The mixture A₃B in a three-dimensional trap, with Gaussian forces

Three bosons A of mass 1 and one particle B of mass 1 move in ℝ³, each with p²/2m + ½mx² (ħ = ω = 1). A pair at distance r has V = 0 for AA and V = −exp(−r²/4) for AB. E is the ground-state energy.

Bounds, including those on the pairs' levels, are rounded outwards (lower ones down, upper ones up). The gap and percentages come from the printed numbers.

The total mass is 3 + 1 = 4. Post's identity makes H − 3/2 a sum of pair terms ½wp² + ½kr² + V, with k = mm′/4 and w = (m + m′)²/(4mm′). Bazley's projection certifies their levels.
pair | number | k | w | √(wk) | first order | level ≥
AA | 3 | 1/4 | 1 | 0.5000 | 0.7500 + 0 | 0.7500
AB | 3 | 1/4 | 1 | 0.5000 | 0.7500 − 0.5443 | 0.1587
So E ≥ 1.5 + 3 × 0.7500 + 3 × 0.1587 = 4.2261.

The internal kinetic energy of A₃ can be reshared, since any normalized mix of pᵢ − P/N, pⱼ − P′/N′ and two species' relative momentum is conjugate to r, with P and P′ their total momenta. A share s from N bosons of total mass M gives like pairs w = 4s/M, and n unlike pairs √w = Σ√(s(N − 1)²/Mn) + √((M + M′)²/4MM′n). A gives 0.62 (was 3/4) to AA and 0.38 (was 1/4) to AB (0.22 s to optimize).
pair | w, rounded down | √(wk) | first order | level ≥
AA | 0.62 × 4/3 ≥ 0.82666 | 0.4546 | 0.6819 + 0 | 0.6819
AB | [√(0.38 × 4/9) + √(4/9)]² ≥ 1.1612 | 0.5388 | 0.8082 − 0.5239 | 0.2387
Now E ≥ 1.5 + 3 × 0.6819 + 3 × 0.2387 = 4.2618.

From above take exp(−½Σar²), with a = 0.25 for AA and 0.34 for AB. A pair has ⟨r²⟩ = (3/2)R and ⟨exp(−r²/4)⟩ = (1 + R/4)^(−3/2), where R is its resistance in a network of conductances a. Modes within A have stiffness 3 × 0.25 + 1 × 0.34 = 1.09. Energies are rounded up.
pair | R | (3/4)a(1/m + 1/m′) | (3/4)kR | ⟨V⟩ | all such pairs
AA | 2/1.09 ≈ 1.83486 | 0.37500 | 0.34404 | 0 | 2.15712
AB | (2/3)/1.09 + 1/1.020 ≈ 1.59201 | 0.51000 | 0.29851 | −0.60497 | 0.61062
With the centre of mass, E ≤ 4.2678.

So 4.2618 ≤ E ≤ 4.2678. The gap 0.0060 is 0.33% of the trial state's Σ|⟨V⟩| = 1.81, and resharing closed 86% of Post's. Gaussians of the unrounded widths overshoot the reshared levels by totals of 0.0001 for AA and 0.0057 for AB, leaving 0.0002 for the trial state's extra kinetic energy and rounding.

Changing only AB gives:
V for AB | A's share to AB | Post | reshared | upper
exp(−r²/4) | 0.13 | 7.456 | 7.485 | 7.512
−0.5 exp(−r²/4) | 0.32 | 5.145 | 5.154 | 5.158
−2 exp(−r²/4) | 0.49 | 2.237 | 2.363 | 2.376